Grand potential of free fermions on the diamond lattice with second neighbours at T = 1

The infinite diamond lattice with second neighbours has sites A and B in each cell (r₁,r₂,r₃). The bonds are A–A(1,0,0), A–A(0,1,0), A–A(0,0,1), A–A(1,−1,0), A–A(1,0,−1), A–A(0,1,−1), A–B, A–B(−1,0,0), A–B(0,−1,0), A–B(0,0,−1), B–B(1,0,0), B–B(0,1,0), B–B(0,0,1), B–B(1,−1,0), B–B(1,0,−1), B–B(0,1,−1) and their translates, where a bare letter means cell 0. Spinless fermions hop with the one-particle matrix h, whose elements are −1 on every bond, at zero chemical potential. With Boltzmann's constant 1, bound W = −T ln 2 − Ω, where Ω is the grand potential per site.

Bounds are rounded outwards (lower ones down, upper ones up), and the gaps between them come from the printed numbers.

Over h's eigenvalues ε, Ω = ⟨ε⟩/2 − T⟨ln 2cosh(ε/2T)⟩. So W is the mean of g(x) = ln cosh((1/2)√x) over the spectrum of x = h². As a sum of T ln(1 + x/ν²) over Matsubara frequencies ν, g has derivatives of alternating sign. The largest absolute row sum of h is 16, so x ≤ 256.

Summing the squares in a row of hᵏ gives the diagonal of h²ᵏ.
h²: 16×1² = 16; h⁴: 16² + 4×6² + 12×5² + 18×4² + 36×2² + 12×1² = 1144; h⁶: 84² + 4×79² + 12×69² + 12×44² + 6×36² + 12×28² + 24×24² + 16×18² + 12×15² + 48×9² + 20×6² + 60×3² + 12×1² = 156436.

For k = 0, 1, …, the moments mₖ = ⟨xᵏ⟩ begin 1, 16, 1144, 156436, 26430712, 4910904616, 966319149556. The means of (256 − x)xᵏ begin 240, 2952, 136428, 13616904, 1855357656, 290872432140.

A Gauss, Radau or Lobatto rule replaces the spectrum by a few weighted nodes with the same moments up to order K, fixing none, one or both ends of x's range as nodes. The others are the roots of a polynomial that is orthogonal under the weight which vanishes at those ends. The rule integrates a Hermite interpolant of g, whose remainder has one sign, so rules with a node at 0 give lower bounds and the others upper bounds.
K = 1: Lobatto gives (15/16) g(0) + (1/16) g(256), so W ≥ 0.456.
   Gauss gives g(16), so W ≤ 1.326.
K = 2: Radau gives (111/143) g(0) + (32/143) g(143/2), so W ≥ 0.791.
   Radau gives 0.9848 g(123/10) + (37/2437) g(256) ≈ 1.0734 + 0.1109, so W ≤ 1.185.
K = 3: Lobatto gives 0.6880 g(0) + 0.3045 g(46.22) + 0.007533 g(256) ≈ 0 + 0.824 + 0.055, so W ≥ 0.879.
   Gauss, from the roots of 74x² − 11511x + 99520, gives 0.9503 g(9.188) + 0.04966 g(146.4) ≈ 0.8264 + 0.2660, so W ≤ 1.093.
K = 4: Radau, from the roots of 24880x² − 5081846x + 120094009, gives 0.5600 g(0) + 0.4133 g(27.27) + 0.02671 g(177.0) ≈ 0 + 0.795 + 0.159, so W ≥ 0.954.
   Radau, from the roots of 166864x² − 19898066x + 149892371, gives 0.9284 g(8.081) + 0.06783 g(111.2) + 0.003741 g(256) ≈ 0.729 + 0.311 + 0.027, so W ≤ 1.067.

Gaps are relative to the last row's midpoint, W ≈ 1.02, and some odd K are skipped.
K | W ≥ | W ≤ | gap/W
5 | 0.979 | 1.046 | 6.6%
6 | 0.997 | 1.036 | 3.8%
7 | 1.004 | 1.028 | 2.4%
8 | 1.008 | 1.024 | 1.6%
10 | 1.0126 | 1.0183 | 0.56%
12 | 1.0142 | 1.0165 | 0.23%
14 | 1.01489 | 1.01579 | 0.088%
These rules and 14 exact moments took 0.4 s. The high-temperature series begins 2 − 143/24 + 39109/720 − 8023609/11520 ≈ −646.1, with growing terms. At K = 8, knowing only x ≤ 512 gives W ≤ 1.026, and having no ceiling W ≤ 1.028, which multiply the gap by 1.1 and 1.3.

Now reverse the hopping's sign on the bond A–B and its translates.
h²: 16×1² = 16; h⁴: 16² + 6² + 6×5² + 12×4² + 6×3² + 39×2² + 12×1² = 856; h⁶: 12×57² + 3×55² + 48² + 3×28² + 12×24² + 6×20² + 19×18² + 12×16² + 6×15² + 6×12² + 42×9² + 7² + 29×6² + 3×4² + 72×3² + 12×1² = 78676.
The moments become 1, 16, 856, 78676, 9516472, 1316906536, …, first differing at m₂. With the same K for both models, it takes K = 8 to prove that this lowers Ω, by W ≥ 1.028 against the old bound, W ≤ 1.024.